Γ₈⊗t₂ Jahn–Teller model with anharmonicity: lowest level of a sector

An electronic quartet is coupled to three degenerate vibrations aᵢ through Hermitian 4×4 matrices with ΓᵢΓₖ + ΓₖΓᵢ = 2δᵢₖ. Their number of quanta, N = Σaᵢ†aᵢ, has no cut-off, and in units of one quantum
H = N + 0.02N(N − 1) + 1.5ΣᵢΓᵢ(aᵢ + aᵢ†).
Enclose the lowest energy E among the states that H connects to a state with no quanta.

Bounds are rounded outwards (lower ones down, upper ones up). Gaps, misses and percentage errors come from the printed numbers.

With A = ΣΓᵢaᵢ, anticommutation gives AA† + A†A = 2N + 3. So repeated A† generates a chain from N = 0, along which A†A takes the values 0, 3, 2, 5, 4, …. In this chain d(n) = ⟨n|H|n⟩ and β(n) = ⟨n−1|H|n⟩², counting sites from 0.
d(2j) = 2j + 0.02(2j)(2j−1) = 0.08j² + 1.96j, β(2j) = 2.25(2j).
d(2j+1) = (2j+1) + 0.02(2j+1)(2j) = 0.08j² + 2.04j + 1, β(2j+1) = 2.25(2j+3).
Thus d = 0, 1, 2.04, 3.12, 4.24, 5.4, 6.6, 7.84, … and β = 0, 6.75, 4.5, 11.25, 9, 15.75, 13.5, 20.25, ….

For any weight q > 0, a link can lower the energy by at most qψ(n)² + (β/q)ψ(n−1)², by a completed square. So H ≥ diag R, with R(n) = d(n) − q(n) − β(n+1)/q(n+1) and q(0) = 0. The weights q(2j) = 2j and q(2j+1) = 0.75(2j+3) give
R(2j) = 0.08j² + 1.96j − 2j − 3 = 0.08j² − 0.04j − 3,
R(2j+1) = 0.08j² + 2.04j + 1 − 0.75(2j+3) − 2.25 = 0.08j² + 0.54j − 3.5.
So R = −3, −3.5, −2.96, −2.88, −2.76, … and E ≥ R(1) = −3.5.

Now keep sites 0 to 9 exact. For the tail, q(2j) = 0.75(2j) and q(2j+1) = 0.75(2j+3) give
R(2j) = 0.08j² + 1.96j − 0.75(2j) − 3 = 0.08j² + 0.46j − 3,
R(2j+1) = 0.08j² + 2.04j + 1 − 0.75(2j+3) − 3 = 0.08j² + 0.54j − 4.25.
Beyond site 9, R(n) ≥ R(11) = 0.45 ≥ x = −3.04, so there the pivots of H − x, eliminated inwards by p(n) = d(n) − x − β(n+1)/p(n+1), are at least q(n). From q(10) = 7.5, rounding down:
p(9): 13.48 − 22.5/7.5 → 10.48
p(8): 12.16 − 24.75/10.48 → 9.798
p(7): 10.88 − 18/9.798 → 9.042
p(6): 9.64 − 20.25/9.042 → 7.4
p(5): 8.44 − 13.5/7.4 → 6.615
p(4): 7.28 − 15.75/6.615 → 4.899
p(3): 6.16 − 9/4.899 → 4.322
p(2): 5.08 − 11.25/4.322 → 2.477
p(1): 4.04 − 4.5/2.477 → 2.223
p(0): 3.04 − 6.75/2.223 → 0.003
All are positive, so E ≥ −3.04. The state ψ = (43, −50, 43, −33, 20, −12, 6, −3, 1) has Σψ² = 7877 and Σdψ² = 2500 + 3771.96 + 3397.68 + 1696 + 777.6 + 237.6 + 70.56 + 9.12 = 12460.52, and the links subtract 2(2150√6.75 + 2150√4.5 + 1419√11.25 + 660√9 + 240√15.75 + 72√13.5 + 18√20.25 + 3√18) ≥ 36393.8, so ⟨H⟩ ≤ (12460.52 − 36393.8)/7877 ≤ −3.038.

The coupling lowers the level by S = d(0) − E ≈ 3.04. Each row is a separate certificate, whose pivots keep more digits than the worked ones.
last site kept | lower (pivots) | upper (chain cut there) | gap/S | time
1 | −3.79 | −2.14 | 0.54 | 3 ms
3 | −3.29 | −2.85 | 0.14 | 3 ms
5 | −3.070 | −3.014 | 0.018 | 3 ms
7 | −3.0406 | −3.0372 | 0.0011 | 4 ms
10 | −3.038883 | −3.038868 | 4.9e-6 | 4 ms
13 | −3.038877342 | −3.038877316 | 8.6e-9 | 4 ms

The bound −3.5 misses by 15% of S, of which 87% is ⟨R⟩ − R(1) and 13% the dropped squares. Uncertified, ⟨N⟩ ≈ 1.55.

Second-order perturbation theory about site 0 gives 0 − 6.75/1 ≈ −6.750, which is too low by 122% of S. Fourth order adds (6.75/1²)(6.75/1 − 4.5/2.04) ≈ 30.673, and the sum, 23.923, is too high by 887% of S.

With the couplings scaled by λ, new round weights, and the miss and S taken from each row's upper bound:
λ | bound from the least R | E | its miss/S
0.25 | −0.3750 | [−0.3466, −0.3465] | 8.2%
0.5 | −1.1250 | [−1.0648, −1.0647] | 5.7%
1.5 | −6.200 | [−5.727, −5.726] | 8.3%
2 | −9.600 | [−9.138, −9.137] | 5.1%
3 | −19.56 | [−17.84, −17.83] | 9.7%